13 repelling beads joined by 20 springs

Classical beads a to m move in three dimensions. Each of the springs ab, af, bc, bi, cd, ci, cm, de, dm, ef, fg, fl, gh, hi, hj, ij, jk, jm, kl, km has the energy r²/2, and each of the 78 pairs of beads adds 1/r², r being their distance. Springs can cross. Enclose the lowest energy E₀.

Bounds are rounded outwards (lower ones down, upper ones up), the best c down, and energies in other dimensions up. Unless stated otherwise, gaps come from the printed bounds, and shares of the gap are rounded so that they add up.

For any w > 0, 1/r² ≥ m(w) − wr²/2 with m = √(2w), and equality at w = 2/r⁴. Giving each pair a weight w leaves Σ m(w) plus a quadratic form in the positions, with the matrix Ω = L − L(w), where L is the springs' graph Laplacian and L(w) that of the weights. So Ω ⪰ 0 proves E₀ ≥ Σ m(w).

Equal weights. The degrees are 2, 3, 4, 3, 2, 4, 2, 3, 4, 4, 3, 2, 4, and det(λ − L) = λ(λ − 6)(λ² − 5λ + 5)(λ³ − 9λ² + 23λ − 16)²(λ³ − 11λ² + 35λ − 26). Its lowest nonzero root, 1.064568, must cover the eigenvalue 13w of L(w), so w = 0.08188 (rounded down) and E₀ ≥ 31.56.

Paths. There are 20, 32, 26 pairs at graph distances D = 1, 2, 3. Try w = c/D⁴. By Cauchy–Schwarz a pair's r² is at most D times the sum of r² along a shortest path, so it loads each spring there by c/D³, shared equally among such paths. The loads, divided by c, are
af ef fg fl: 1 + 4/8 + 5/27 = 1.6852
ab de gh kl: 1 + 3/8 + 6/27 = 1.5972
bc bi cd dm hi hj jk km: 1 + 3/8 + 3/27 = 1.4861
ci cm ij jm: 1 + 3/8 + (5/2)/27 = 1.4676
Loads up to 1 keep Ω ⪰ 0, so c ≈ 0.5934. The unrounded c gives m ≈ 1.0894, 0.2724, 0.1210 and E₀ ≥ 33.65. Testing Ω directly allows c = 0.7288, for 37.29.

Free weights. E is convex in the Gram matrix of the beads, so its minimum in 12 dimensions is easy to find, and its unrounded distances give the best w, here rounded down.
pairs | D | r | w | m | r in 3D
ab de gh kl | 1 | 1.426 | 0.484 | 0.9839 | 1.43
af ef fg fl | 1 | 1.487 | 0.408 | 0.9033 | 1.49
bc bi cd dm hi hj jk km | 1 | 1.352 | 0.599 | 1.0945 | 1.35
ci cm ij jm | 1 | 1.350 | 0.601 | 1.0964 | 1.35
ac ai ce em gi gj jl lm | 2 | 2.351 | 0.0654 | 0.3617 | 2.35
ae ag el gl | 2 | 2.134 | 0.0963 | 0.4389 | 2.05
al eg | 2 | 2.749 | 0.035 | 0.2646 | 2.90
bd bh dk hk | 2 | 2.310 | 0.0702 | 0.3747 | 2.28
bf df fh fk | 2 | 2.383 | 0.062 | 0.3521 | 2.39
bj bm ch ck di dj hm ik | 2 | 2.459 | 0.0546 | 0.3305 | 2.49
cj im | 2 | 1.910 | 0.15 | 0.5477 | 1.91
ad ah be bg dl ek gk hl | 3 | 2.631 | 0.0417 | 0.2888 | 2.59
aj am cg cl ei ej gm il | 3 | 3.040 | 0.0234 | 0.2163 | 3.07
ak bl dg eh | 3 | 3.260 | 0.0177 | 0.1881 | 3.38
bk dh | 3 | 3.126 | 0.0209 | 0.2045 | 3.23
cf fi fj fm | 3 | 2.632 | 0.0416 | 0.2884 | 2.64
Ω has the diagonal 0.602, 0.884, 1.122, 0.884, 0.602, 1.954, 0.602, 0.884, 1.122, 1.122, 0.884, 0.602, 1.122, and exact elimination finds only the positive pivots 0.602, 0.442, 0.845, 0.733, 0.190, 0.508, 0.265, 0.1, 0.01, 0.008, 0.02, 0.001. So E₀ ≥ 38.871. Weights of 14 digits (0.01 s) give 38.887, and with the best of 150 descents in 3D,
38.887 ≤ E₀ ≤ 38.905.

Relative to the upper bound, the gap is 19% with equal weights, 14% with paths, 4.2% with the best c and 0.046% with free weights. The relaxed optimum spans 4 dimensions (numerically), with Σx² = 11.3, 10.5, 10.5, 1.23 along its principal axes. The trial has Σx² = 11.4, 11.3, 11.3. Of the gap, from unrounded values, 16.2% is the quadratic form Ω, and the tangents lose 83.8%, led by the rows of ae (32.2%), al (18.6%) and ak (11.2%). The best energies found in 1D (84.331) and in 2D (44.680) obey the same bound.